Exactly solvable pieces for the spin-1 Heisenberg model on the square-hexagon-dodecagon lattice, J = (1, 1, 1)

Spins 1 sit on the infinite square-hexagon-dodecagon lattice (4.6.12). Its 2D cell has twelve sites (A1 to A12), and A10(−1,1) is A10 shifted by (−1,1) cells. Each cell's 18 bonds form three symmetry classes:
class 1, J₁ = 1: A1–A4, A2–A3, A5–A6, A7–A9, A8–A11, A10–A12 (making dimers)
class 2, J₂ = 1: A1–A2, A3–A4, A5–A11, A6–A8, A7–A10, A9–A12 (making dimers)
class 3, J₃ = 1: A1–A5, A2–A10(−1,1), A3–A8(0,1), A4–A9, A6–A7, A11–A12(−1,0) (making dimers)
H = Σ J Sᵢ·Sⱼ counts each bond once, with ħ = 1. Bound the ground-state energy per site, e.

Decimal bounds are rounded outwards (lower ones down, upper ones up). Gaps and percentages come from the printed numbers.

Let cₖ be the mean of ⟨S·S⟩ over class k. The classes have 1/2, 1/2 and 1/2 bonds per site, so e = (1/2)c₁ + (1/2)c₂ + (1/2)c₃. An operator inequality on a small piece, averaged over its symmetry copies, constrains c₁, c₂ and c₃ in any state. Minimizing e under such constraints gives a lower bound. A piece's sites are numbered as listed, and a sum of spins shares its letter with its quantum number.

Single bonds allow −2 ≤ c₁, c₂, c₃ ≤ 1, so e ≥ −3, with the optimum c = (−2, −2, −2).

Stars.
(a) On the three-arm star {A1, A2, A4, A5}, K = S₂+S₃+S₄ and T = S₁+K give S₁·K = (1/2)T(T+1) − (1/2)K(K+1) − 1, with minimum −4 at (K, T) = (3, 2) (next −3 at (2, 1), then −2 at (1, 0)). Its bonds 1–3 (class 1), 1–2 (class 2) and 1–4 (class 3) give c₁ + c₂ + c₃ ≥ −4, which the last optimum's −6 violates.
By (a), e = (1/2)(c₁ + c₂ + c₃) ≥ −2, now at c = (−1, −1, −2).

Complete multipartite pieces.
(b) On the square {A1, A3, A2, A4} (opposite corners first), K = S₁+S₂, L = S₃+S₄ and T = K+L give K·L = (1/2)T(T+1) − (1/2)L(L+1) − (1/2)K(K+1), with minimum −6 at (K, L, T) = (2, 2, 0) (next −5 at (2, 2, 1)). Its bonds 1–4, 2–3 (class 1) and 1–3, 2–4 (class 2) give 2c₁ + 2c₂ ≥ −6, which the last optimum's −4 satisfies.
They gain nothing, as c = (−1, −1, −2) still satisfies the one inequality kept for these pieces.

Trial states give upper bounds.
Put A2, A4, A5, A7, A8 and A12 down and A1, A3, A6, A9, A10 and A11 up in every cell. Then 6 of 6, 6 of 6 and 6 of 6 bonds are antiparallel, so c = (−1, −1, −1) and e ≤ −3/2 = −1.5.
On each antiparallel bond, with i up and j down, now apply exp(−2iθ SˣᵢSʸⱼ), and write s = sin θ, u = cos θ. These gates commute, and a partner of spin S shortens a site's mean spin by u^(2S). Summing 2S over a site's partners gives m = 6. With g = uᵐ⁻¹, a gated bond's ⟨S·S⟩ is multiplied by gᵢgⱼ + s(gᵢ + gⱼ):
  c₁ = −u¹⁰ − 2su⁵
  c₂ = −u¹⁰ − 2su⁵
  c₃ = −u¹⁰ − 2su⁵
At s = 0.18, c ≈ (−1.1797, −1.1797, −1.1797) and e ≤ −1.7695.
Or isolate the squares {A1, A3, A2, A4}, {A5, A8, A6, A11} and {A7, A12, A9, A10}, repeated in every cell. Rotation-averaged ground states make all other bonds vanish. On {A1, A3, A2, A4}, the levels are those of (b). So e ≤ (−3 × 6)/12 = −3/2 = −1.5.

Each row keeps the pieces above it, except in the last column. Gaps run from the exact fractions above to the −1.7695 of the gated state, relative to its magnitude.
pieces added | inequalities kept for these pieces (the strongest for each left side) | e ≥ | gap | e ≥ from these and single bonds
single bonds | 6 | −3.0000 | 70% | −3.0000
stars | 4 | −2.0000 | 13% | −2.0000
complete multipartite pieces | 1 | −2.0000 | 13% | −2.5000
The last column also rests on:
  for complete multipartite pieces, e = (1/2)c₃ + (1/4)(2c₁ + 2c₂) ≥ −1 − 3/2 = −5/2
Of the inequalities kept in all rows together, three aren't printed above, as no bound in the table needs them.

So −2.0000 ≤ e ≤ −1.7695. With e ≤ −1.7695, the inequalities above force c₁ ≤ 0.461; c₂ ≤ 0.461; c₃ ≤ −0.539.

Varying J₂ alone also uses:
  c₁ + c₃ ≥ −3, from equal weights on the two-arm star {A1, A4, A5}
The bound is then a broken line:
J₂ | optimal c | e ≥
0 to 1 | (−1, −1, −2) | −3/2 − (1/2)J₂
1 to 2 | (−1, −2, −1) | −1 − J₂